Temple and Lehmann bounds for a sum of two powers in the s wave

In the continuum in three dimensions, H = −∇² + V(r) (ħ = 1, mass ½), with V(r) = √r − 15/r. Bound the lowest level E with ℓ = 0, using N-term polynomials in r times r e^(−8r) or in r² times r e^(−15r²) as reduced radial functions. Errors are relative to the kinetic energy.

Bounds are rounded outwards (lower ones down, upper ones up), and Temple's parameter ρ is rounded down. Errors and the gap come from the printed numbers.

Temple's bound, E ≥ ⟨H⟩ − σ²/(ρ − ⟨H⟩) with σ² = ⟨H²⟩ − ⟨H⟩², follows from (H − E)(H − ρ) ≥ 0. It needs a ρ above ⟨H⟩ and no higher than the rest of this sector's spectrum. Interval arithmetic shows V ≥ 1.105 − 15.2/r. That Coulomb potential, a constant plus −b/r with b = 15.2, adds −b²/(2n + 2)² to that constant for n nodes. It therefore has its second level at 1.105 − (15.2/4)² ≈ −13.34, so take ρ = −14. For reference, node counting gives −55.8211999 < E < −55.8211998, with a kinetic energy near 56.5. The tables give the N-term Ritz upper bound, that state's variance and Temple bound, and Lehmann's lower bound. Brackets give errors from the middle of the node count's interval.

For u = r e^(−8r), Hu/u = 1/r − 64 + √r. ⟨1/r⟩ = 8 and ⟨√r⟩ = 15√π/64 ≈ 0.415419, so ⟨H⟩ ≈ −55.58458. The square is 1/r² − 128/r + 2/√r + 4096 − 128√r + r, so ⟨H²⟩ ≈ 128.00000 − 1024.00000 + 5.31736 + 4096.00000 − 53.17362 + 0.18750 ≈ 3152.3312 and σ² ≈ 62.686. Temple subtracts 62.686/41.585 ≈ 1.507.
With u normalized and ru added, the matrices of 1, H and H² are S ≈ [[1, 0.1875], [0.1875, 0.046875]], H ≈ [[−55.5846, −10.9091], [−10.9091, −1.78694]] and G ≈ [[3152.33, 510.575], [510.575, 295.171]]. From the unrounded entries, Ritz's equation is λ² + 25.7319742λ − 1679.58458 ≈ 0. Lehmann's bound, the best Temple bound in the span, is the root below ρ of det(G − ρH − λ(H − ρS)), here λ² − 369.769585λ − 23757.1552 ≈ 0.
N | Ritz | its σ² | its Temple bound | Lehmann
1 | −55.58 (0.43%) | 62.7 | −57.1 (2.3%) | −57.1 (2.3%)
2 | −55.82082 (0.00067%) | 0.168 | −55.8249 (0.0065%) | −55.82155 (0.00062%)
3 | −55.8211986 (2.2×10⁻⁶%) | 0.00148 | −55.821234 (0.000060%) | −55.8212030 (5.6×10⁻⁶%)
At N = 3, the Ritz state's innermost 1% of probability carries 86% of σ², and its outermost 1% carries 2%. The node count's ρ = −13.2 would take Lehmann's bound to −55.8212027 (5.0×10⁻⁶%).

For u = r e^(−15r²), Hu/u = −15/r + 90 + √r − 900r². ⟨1/r⟩ = 2√30/√π ≈ 6.18039, ⟨√r⟩ ≈ 0.443118 and ⟨r²⟩ = 1/20 = 0.05, so ⟨H⟩ ≈ −47.2627. The square is 225/r² − 2700/r − 30/√r + 8100 + 180√r + 27001r − 162000r² − 1800r^(5/2) + 810000r⁴, so ⟨H²⟩ ≈ 13500 − 16687 − 72 + 8100 + 80 + 5563 − 8100 − 47 + 3375 ≈ 5712 and σ² ≈ 3478. Temple subtracts 3478/33.26 ≈ 104.6.
Adding r²u gives S ≈ [[1, 0.05], [0.05, 0.00416667]], H ≈ [[−47.2627, −2.31435], [−2.31435, −0.0661435]] and G ≈ [[5711.93, 166.603], [166.603, 12.8806]]. From the unrounded entries, Ritz's equation is λ² + 18.9821λ − 1338.05 ≈ 0. Lehmann's is λ² − 1.61436λ − 18055.2 ≈ 0.
N | Ritz | its σ² | its Temple bound | Lehmann
1 | −47.26 (15%) | 3480 | −151.9 (170%) | −151.9 (170%)
2 | −47.28 (15%) | 3570 | −154.6 (175%) | −133.6 (138%)
3 | −51.79 (7.1%) | 3469 | −143.6 (155%) | −106.6 (90%)
4 | −52.1 (6.6%) | 3649 | −147.9 (163%) | −101.2 (80%)
6 | −53.5 (4.1%) | 3683 | −146.8 (161%) | −88.2 (57%)
8 | −54.17 (2.9%) | 3650 | −145.1 (158%) | −80.4 (44%)
At N = 8 (50 ms), the Ritz state's innermost 1% of probability carries 81% of σ², and its outermost 1% carries 1%.

With ρ = −14, the tables give at best −55.8212030 ≤ E ≤ −55.8211986, a gap of 7.8×10⁻⁶%.